Ground-state bootstrap of two planar rotors with cosine coupling

The angles φⱼ have period 2π, and nⱼ = −i ∂/∂φⱼ has no cut-off. H = 0.5n₁² + n₂² + V, with
  V = −2 cos 2φ₁ + cos(φ₁ + φ₂) − 4 cos 2φ₂.
Bound the ground energy E₀ on both sides.

Bounds are rounded outwards (lower ones down, upper ones up). Gaps and growth factors come from the printed numbers.

The ground state is invariant under (φ₁, φ₂) → (−φ₁, −φ₂) and (φ₁, φ₂) → (φ₁ + π, φ₂ + π). For an angle θ, write i[H, θ] = 2κm with [θ, m] = i, and V′ = i[m, V]. The stationarity of m sin tθ is the recursion 2κt⟨m cos tθ m⟩ = ⟨V′ sin tθ⟩ − ½κt³⟨cos tθ⟩. For instance, at t = 1:
  θ = 2φ₁: κ = 2, m = 0.5n₁, V′ = 2 sin 2φ₁ − 0.5 sin(φ₁ + φ₂)
    ⟨m cos θ m⟩ = (4 − 4⟨cos 2φ₁⟩ − ⟨cos(φ₁ − φ₂)⟩ − 4⟨cos 4φ₁⟩ + ⟨cos(3φ₁ + φ₂)⟩)/16
  θ = φ₁ + φ₂: κ = 1.5, m = (n₁ + 2n₂)/3, V′ = (4 sin 2φ₁ − 3 sin(φ₁ + φ₂) + 16 sin 2φ₂)/3
    ⟨m cos θ m⟩ = (−6 − 9⟨cos(φ₁ + φ₂)⟩ + 40⟨cos(φ₁ − φ₂)⟩ − 8⟨cos(3φ₁ + φ₂)⟩ + 6⟨cos(2φ₁ + 2φ₂)⟩ − 32⟨cos(φ₁ + 3φ₂)⟩)/36
  θ = 2φ₂: κ = 4, m = 0.5n₂, V′ = −0.5 sin(φ₁ + φ₂) + 4 sin 2φ₂
    ⟨m cos θ m⟩ = (8 − ⟨cos(φ₁ − φ₂)⟩ − 8⟨cos 2φ₂⟩ + ⟨cos(φ₁ + 3φ₂)⟩ − 8⟨cos 4φ₂⟩)/32

For a real periodic F, H is the local energy ε = (H exp F)/exp F plus a positive form in the operators ∂ⱼ − ∂ⱼF. Take
  F = 0.6 cos 2φ₁ − 0.1 cos(φ₁ + φ₂) + 0.6 cos 2φ₂
  ∂₁F = −1.2 sin 2φ₁ + 0.1 sin(φ₁ + φ₂)
  ∂₂F = 0.1 sin(φ₁ + φ₂) − 1.2 sin 2φ₂
  ε = −1.0875 − 0.8 cos 2φ₁ + 0.85 cos(φ₁ + φ₂) + 0.18 cos(φ₁ − φ₂) − 1.6 cos 2φ₂ + 0.36 cos 4φ₁ − 0.06 cos(3φ₁ + φ₂) + 0.0075 cos(2φ₁ + 2φ₂) − 0.12 cos(φ₁ + 3φ₂) + 0.72 cos 4φ₂
A sum of squares proves ε ≥ −3.68, so E₀ ≥ −3.68. With more harmonics,
  F = 0.76 cos 2φ₁ − 0.14 cos(φ₁ + φ₂) − 0.01 cos(φ₁ − φ₂) + 0.73 cos 2φ₂ − 0.04 cos 4φ₁ − 0.04 cos 4φ₂
  ε = −1.677375 − 0.3591 cos 2φ₁ + 0.8122 cos(φ₁ + φ₂) + 0.2958 cos(φ₁ − φ₂) − 0.8457 cos 2φ₂ + 0.2576 cos 4φ₁ − 0.1072 cos(3φ₁ + φ₂) − 0.0188 cos(3φ₁ − φ₂) + 0.0147 cos(2φ₁ + 2φ₂) + 0.000075 cos(2φ₁ − 2φ₂) − 0.206 cos(φ₁ + 3φ₂) − 0.037 cos(φ₁ − 3φ₂) + 0.4258 cos 4φ₂ − 0.1216 cos 6φ₁ + 0.0112 cos(5φ₁ + φ₂) + 0.0008 cos(5φ₁ − φ₂) + 0.0224 cos(φ₁ + 5φ₂) + 0.0016 cos(φ₁ − 5φ₂) − 0.2336 cos 6φ₂ + 0.0064 cos 8φ₁ + 0.0128 cos 8φ₂
Now ε ≥ −3.3, so E₀ ≥ −3.3.

At level L, an operator O combines products of up to L of V's exponentials, and of up to L − 1 with one nⱼ. Every state has ⟨O†O⟩ ≥ 0, and the ground state is stationary and has ⟨O†[H, O]⟩ ≥ 0 too. The least and greatest ⟨H⟩ that they allow bound E₀, by exactly checked semidefinite duals. The gap is from the lower bound to the best trial energy, relative to the energy gained from V, −E₀ ≈ 2.99.

L | operators | lower, from ⟨O†O⟩ alone | lower | upper | gap | seconds
1 | 9 | −3.48 | −3.33 | none | 0.11 | 0.09
2 | 35 | −3.014 | −3.0000 | −0.92 | 0.0027 | 0.6
3 | 85 | −2.9943 | −2.992015 | −1.34 | 1.8×10⁻⁵ | 9

Trial states give E₀ ≤ −2.9855 (a product state) and E₀ ≤ −2.991960 (all |nⱼ| ≤ 15). With constraints left out at level 2:

restriction | lower | distance from the best trial energy grows by
no exponential multiplies an nⱼ | −3.063 | ×8.8
⟨O†[H, O]⟩ ≥ 0 only at level 1, stationarity kept | −3.011 | ×2.4
no product of two exponentials | −3.050 | ×7.2
no new operator uses 2φ₁ | −3.027 | ×4.4
no new operator uses φ₁ + φ₂ | −3.034 | ×5.2

The constraints bound other means too. The last two columns are uncertified.

mean of | certified at level 2, with ⟨H⟩ ≤ the trial energy | an optimum of ⟨O†O⟩ ≥ 0 at level 1 | product state
cos(φ₁ + φ₂) | [−0.820, −0.785] | −0.68 | −0.81
cos 2φ₁ | [0.652, 0.672] | 0.69 | 0.67
cos 2φ₂ | [0.645, 0.659] | 0.67 | 0.65
n₁² | [1.157, 1.247] | 0.90 | 1.22
n₁n₂ | [0.043, 0.070] | 0 within 10⁻⁴ | 0 within 10⁻⁴
n₂² | [1.119, 1.182] | 0.83 | 1.16

Second-order perturbation theory gives −3.333, which is provably too low. The harmonic approximation min V + ½Σω, with min V ≈ −7 and ω ≈ 2.99, 5.84, gives −2.585, which is provably too high.